Pairing of 18 active electrons in levels of a periodic 4×6 tight-binding lattice: quasi-spin bounds

Above two frozen levels, the model keeps six levels at ε = 0, 1, 2, 3, 4, 5 (in model units), with room for Ω = 2, 6, 2, 6, 2, 2 time-reversed pairs. All 18 electrons are paired (seniority 0). With p_j pairs in level j, and S₊ = Σ S_j₊ creating a pair in any state,
H = 2 p₂ + 4 p₃ + 6 p₄ + 8 p₅ + 10 p₆ − G S₊S₋, G = 0.15.
Bound the lowest energy E in this sector.

Bounds are rounded outwards (lower ones down, upper ones up), and the terms that go into them to the safe side. Gaps come from the printed numbers, unless stated otherwise.

The levels are quasi-spins 1, 3, 1, 3, 1, 1, with S_j₊S_j₋ = p_j(Ω_j − p_j + 1). The Fermi sea p = (2, 6, 1, 0, 0, 0) gives E ≤ 16 − 0.15·(2·1 + 6·1 + 1·2) = 14.5. The total quasi-spin is ≤ 10, so its Casimir gives S₊S₋ ≤ 9·12 = 108 and E ≥ 16 − 0.15·108 = −0.2. The state φ that attains 108 fills each level to 9/20, and has energy (9/20)·92 − 16.2 ≤ 25.200.

Schur complement. The state φ draws 9 of 20 places without replacement, so its energy variance is (9·11/19)·[600/20 − (92/20)²] ≤ 46.0611. Orthogonal to φ the quasi-spin is ≤ 9, so S₊S₋ ≤ 8·11 and H ≥ 16 − 0.15·88 = 2.8. The lower root of (25.2 − E)(2.8 − E) = 46.0611 gives E ≥ 0.904.

Cauchy–Schwarz. With weights w = 0.149, 0.342, 0.149, 0.259, 0.059, 0.042 of sum 1, S₊S₋ ≤ Σ S_j₊S_j₋/w_j, so H ≥ Σ f_j(p_j) with convex f_j:
f₁ = −(0.15/0.149) p(3 − p), increments −2.013, 0
f₂ = 2 p − (0.15/0.342) p(7 − p), increments −0.632, 0.246, 1.123, 2.000, 2.877, 3.754
f₃ = 4 p − (0.15/0.149) p(3 − p), increments 1.987, 4.000
f₄ = 6 p − (0.15/0.259) p(7 − p), increments 2.525, 3.683, 4.842, 6.000, 7.158, 8.317
f₅ = 8 p − (0.15/0.059) p(3 − p), increments 2.915, 8.000
f₆ = 10 p − (0.15/0.042) p(3 − p), increments 2.857, 10.000
The 9 smallest increments end at 2.857 (next: 2.877) and give p = (2, 4, 1, 1, 0, 1), so E ≥ −2.0135 + 2.7368 + 1.9865 + 2.525 + 0 + 2.8571 ≥ 8.091.

Barta. No off-diagonal element of H is positive, so E is at least the least local energy Hψ/ψ of any ψ > 0. With the amplitude Π x_j^p_j on each placement of the 9 pairs, Hψ/ψ = Σ 2ε_j p_j − G[9 + (Σ p_j/x_j)(Σ (Ω_j − p_j) x_j)]. For x = 1, 0.924, 0.418, 0.252, 0.212, 0.165, the five lowest of the 444 fillings p and the highest are
(2, 0, 1, 6, 0, 0): 40 − 0.15·(9 + 28.2019·6.716) ≥ 10.239
(0, 0, 2, 6, 1, 0): 52 − 0.15·(9 + 33.3112·8.086) ≥ 10.246
(1, 0, 2, 6, 0, 0): 44 − 0.15·(9 + 29.5943·7.298) ≥ 10.253
(0, 0, 0, 6, 1, 2): 64 − 0.15·(9 + 40.6478·8.592) ≥ 10.263
(2, 6, 1, 0, 0, 0): 16 − 0.15·(9 + 10.8859·2.684) ≥ 10.267
(0, 5, 0, 0, 2, 2): 46 − 0.15·(9 + 26.9665·5.272) ≥ 23.324
So E ≥ 10.239.

Two-level pieces. Write H as a sum of five pieces, each with one step of the spectrum and a share of G, so that E is at least the sum of their minima. With q pairs above level k, a piece is tridiagonal in q, for two quasi-spins that Perron–Frobenius makes maximal.
k | piece | quasi-spins | q | lowest ≥
1 | 2 q − 0.0015 S₊S₋ | 1, 9 | 7 to 9 | 13.8708
2 | 2 q − 0.0705 S₊S₋ | 4, 6 | 1 to 9 | −0.3959
3 | 2 q − 0.075 S₊S₋ | 5, 5 | 0 to 9 | −2.5587
4 | 2 q − 0.0015 S₊S₋ | 8, 2 | 0 to 4 | −0.1084
5 | 2 q − 0.0015 S₊S₋ | 9, 1 | 0 to 2 | −0.1353
Piece 1 has diagonal (13.871, 15.865, 17.865) and off-diagonal −0.0015·(√176, √180). Shifted by −13.8708, its pivots are 0.000200, 0.0142, 4.0 > 0.
Piece 4 has diagonal (−0.108, 1.886, 3.886, 5.892, 7.904) and off-diagonal −0.0015·(√288, √432, √420, √264). Shifted by 0.1084, its pivots are 0.000400, 0.374, 3.99, 6.00, 8.0 > 0.
Piece 5 has diagonal (−0.135, 1.865, 3.871) and off-diagonal −0.0015·(√180, √176). Shifted by 0.1353, its pivots are 0.000300, 0.650, 4.0 > 0.
Summing all five, E ≥ 10.672.

The projected BCS state (S₁₊ + 0.6 S₂₊ + 0.24 S₃₊ + 0.098 S₄₊ + 0.059 S₅₊ + 0.042 S₆₊)⁹|0⟩/9! has a squared norm of about 0.00111, the t⁹ coefficient of (1 + t)² (1 + 0.36 t)⁶ (1 + 0.0576 t)² (1 + 0.009604 t)⁶ (1 + 0.003481 t)² (1 + 0.001764 t)². It has ⟨p⟩ ≈ 1.91, 5.27, 0.979, 0.704, 0.0894, 0.0459 and, from unrounded values, Σ 2ε_j⟨p_j⟩ ≤ 19.85925 and ⟨S₊S₋⟩ ≥ 47.90878, so E ≤ 19.85925 − 0.15·47.90878 ≤ 12.6730. Barta's least and greatest local energies Hψ/ψ for a converged ψ > 0 (444 components, 40 ms) give 12.6163 ≤ E ≤ 12.6164, with ⟨p⟩ ≈ 1.91, 5.29, 0.986, 0.681, 0.0879, 0.0454. That upper bound is a gain of 1.8836 on the sea, of which this projected state misses 3.0%.

The column G = 0.15 gives the gap from each lower bound above to 12.6164, as a share of that gain. The other two use their own gains, and retuned, unrounded bounds.
method | G = 0.0375 | G = 0.15 | G = 0.6 | time
Casimir | 7024% | 680% | 58% | <1 ms
Schur | 8953% | 622% | 34% | <1 ms
Cauchy–Schwarz | 1490% | 240% | 63% | 70 ms
Barta | 580% | 126% | 4.9% | 60 ms
two-level pieces | 692% | 103% | 6.8% | 0.1 s